Sums of squares for the gap of a 5-state chain with a matrix-product ground state

On an infinite chain with the states |0⟩, |1⟩, |2⟩, |3⟩, |4⟩, Ω has amplitudes ⋯A(s₁)A(s₂)⋯, where
A(0) = [[0,1,0], [0,0,−1], [1,0,0]]
A(1) = [[1,0,0], [0,−1,0], [0,0,1]]
A(2) = [[0,0,2], [1,0,0], [0,−1,0]]
A(3) = [[1,0,0], [0,1,0], [0,0,−1]]
A(4) = [[0,0,1], [−1,0,0], [0,−1,0]]
In H = Σhᵢ, each h projects 2 adjacent sites on the kernel of their density matrix in Ω. Bound the bulk gap Δ.

All bounds are rounded outwards (lower ones down, upper ones up). The percentage width comes from the printed bounds, as does the percentage after “at least”, which is rounded down.

The entries of A(s₁)A(s₂) give the 2-site states that occur in Ω:
(1,1): |02⟩ − |04⟩ + |11⟩ + |13⟩ + 2|20⟩ + |31⟩ + |33⟩ + |40⟩
(1,2): −|01⟩ + |03⟩ + |10⟩ − 2|22⟩ − 2|24⟩ + |30⟩ − |42⟩ − |44⟩
(1,3): −|00⟩ + 2|12⟩ + |14⟩ + 2|21⟩ − 2|23⟩ + 2|32⟩ + |34⟩ + |41⟩ − |43⟩
(2,1): −|00⟩ − |12⟩ + |14⟩ + |21⟩ + |23⟩ + |32⟩ − |34⟩ − |41⟩ − |43⟩
(2,2): |02⟩ + |04⟩ + |11⟩ − |13⟩ + |20⟩ − |31⟩ + |33⟩ − |40⟩
(2,3): −|01⟩ + |03⟩ + |10⟩ + 2|22⟩ + |24⟩ − |30⟩ − 2|42⟩ − |44⟩
(3,1): |01⟩ + |03⟩ + |10⟩ − |22⟩ + |24⟩ − |30⟩ − |42⟩ + |44⟩
(3,2): |00⟩ − |12⟩ − |14⟩ + |21⟩ − |23⟩ + |32⟩ + |34⟩ + |41⟩ − |43⟩
(3,3): 2|02⟩ + |04⟩ + |11⟩ − |13⟩ + |20⟩ − |31⟩ + |33⟩ + |40⟩
They span 9 of 25 dimensions. Products of length 2 span all 3×3 matrices and 3 sites have exactly 9 zero-energy states. So on any longer stretch those differ only by their end indices, and Ω is the infinite chain's only one. The range of h, split into the parts P that it does not mix, is the orthogonal complement, spanned by these vectors:
P₁: |00⟩ + |14⟩; |21⟩ − |32⟩; |34⟩ − |41⟩; |00⟩ + |12⟩ + |23⟩ − |43⟩; |21⟩ + |23⟩ + |34⟩ + |43⟩; |14⟩ + |23⟩ − |32⟩ + |34⟩ + |41⟩ − |43⟩
P₂: |01⟩ − |44⟩; |03⟩ − |10⟩; |01⟩ + |03⟩ + |10⟩ + |22⟩ − |24⟩ + |42⟩; |01⟩ + |22⟩ − |24⟩ + |30⟩ − |42⟩ + |44⟩; |03⟩ + 2|24⟩ + 3|30⟩
P₃: |04⟩ + |13⟩; |04⟩ + |31⟩; |11⟩ − |33⟩; 2|02⟩ − |04⟩ − |11⟩ − |33⟩ − |40⟩; |04⟩ − 2|11⟩ + 2|20⟩ − |33⟩

The transfer map E(X) = ΣA(s)XA(s)ᵀ is [[2,1,5], [2,2,1], [1,2,2]] on X₁₁,X₂₂,X₃₃ and [[0,−1,1], [0,−2,−1], [1,−3,0]] on X₁₂,X₂₃,X₃₁ (likewise transposed). From (x + 3)²(x² − x − 1)²(x³ − 6x² + 3x − 11) = 0 its top eigenvalue is λ = 5.810, with left eigenvector L = diag(1, 1.104, 1.602) and right R = diag(1, 0.6888, 0.6241). The next in modulus is −3, so the correlation length is 1.51.

One site has density matrix [[0.186,0,0,0,0], [0,0.172,0,−0.0474,0], [0,0,0.293,0,0.0778], [0,−0.0474,0,0.172,0], [0,0,0.0778,0,0.177]]. A single mode Σₓe^(ikx)(Oₓ − ⟨O⟩)Ω is orthogonal to Ω, so Δ is at most its energy f/S, where f and S are the Fourier sums over all x of ⟨O₀†HOₓ⟩ and of the connected Cₓ = ⟨O₀†Oₓ⟩. Cₓ and S come from unrounded values. The 9 best distinct bounds from the |s⟩⟨t|, with k the best multiple of π/2 or π/3 for each O:
O | ⟨O⟩ | C₀, C₁, C₂ | f | k | S | Δ ≤
|0⟩⟨2| | 0 | 0.293, 0.0511, 0.00882 | 0.359 + 0.0663 cos k | 0 | 0.425 | 1.01
|0⟩⟨3| | 0 | 0.172, −0.0172, 0.00878 | 0.2113 + 0.008572 cos k | π | 0.2455 | 0.826
|0⟩⟨4| | 0 | 0.177, −0.00816, 0.00889 | 0.2185 + 0.01096 cos k | π | 0.2318 | 0.896
|2⟩⟨0| | 0 | 0.186, 0.0511, 0.00882 | 0.1629 + 0.04004 cos k | 0 | 0.3173 | 0.640
|2⟩⟨1| | 0 | 0.172, 0.00310, 0.00269 | 0.1553 + 0.003713 cos k | 0 | 0.1870 | 0.851
|2⟩⟨3| | 0 | 0.172, −0.0268, 0.0180 | 0.1553 + 0.02086 cos k | π | 0.3011 | 0.447
|2⟩⟨4| | 0.0778 | 0.171, −0.0233, −0.0103 | 0.1621 − 0.04142 cos k | π/2 | 0.1924 | 0.843
|4⟩⟨0| | 0 | 0.186, −0.00816, 0.00889 | 0.211 + 0.00394 cos k | π | 0.241 | 0.860
|4⟩⟨3| | 0 | 0.172, −0.00670, 0.00776 | 0.2022 + 0.02284 cos k | π | 0.2186 | 0.821
Optimizing a plane wave of one tensor B that replaces the A's on 1, 2, 3 sites (36, 180, 900 parameters, 6 s) gives Δ ≤ 0.110, 0.0964, 0.0952 at k = π.

Lower bounds. Let εₘ be the least nonzero level of m consecutive terms with open ends. Terms more than 1 apart commute, so their products are ≥ 0, and ‖h‖ ≤ 1. Squaring the block and adding its translates, as Knabe did, then gives Δ ≥ (mεₘ − 1)/(m − 1), which no length below makes positive. More flexibly, a semidefinite program makes Σᵢⱼhᵢhⱼ/(m − |i − j|) − γΣhᵢ/m + Y⊗1 − 1⊗Y ≥ 0 on the block, where Y acts on the excited states of m − 1 terms, within each class of strings that they connect. Over all translates Y cancels and only distant products are missing, so H² ≥ γH and Δ ≥ γ.
m | largest matrix | εₘ ≥ | unknowns in Y | γ | seconds
2 | 42 | 0.1557 | 51 | fails (≈ −0.44) | 0.06
3 | 209 | 0.1413 | 2301 | 0.0499 | 6

What mattered at m = 3. Each version of that inequality is limited by a worst block state (uncertified), whose products at distance 0, 1, … add up to about the best γ, in units of its energy. With Y = 0 it has 14, 52, 34% of its energy on successive terms, whereas Y forces equal shares.
version | % of its energy in the leading parts of h | products by distance | γ
Y = 0 | P₂: 34, P₃: 33, P₁: 33 | 1.000, −1.297, 0.054 | none
no products beyond distance 1 | P₂: 45, P₁: 28, P₃: 27 | 1.000, −1.175 | none
full | P₂: 41, P₁: 30, P₃: 29 | 1.0000, −1.0251, 0.0750 | 0.0499
The best trial state puts 32, 33, 35% of its energy in P₁, P₂, P₃.

So 0.0499 ≤ Δ ≤ 0.0952, a width of 48% of the upper bound. The level ε₃ exceeds Δ by at least 48%. A ring of 6 sites has gap 0.0956 (uncertified), but these bounds are for the infinite chain.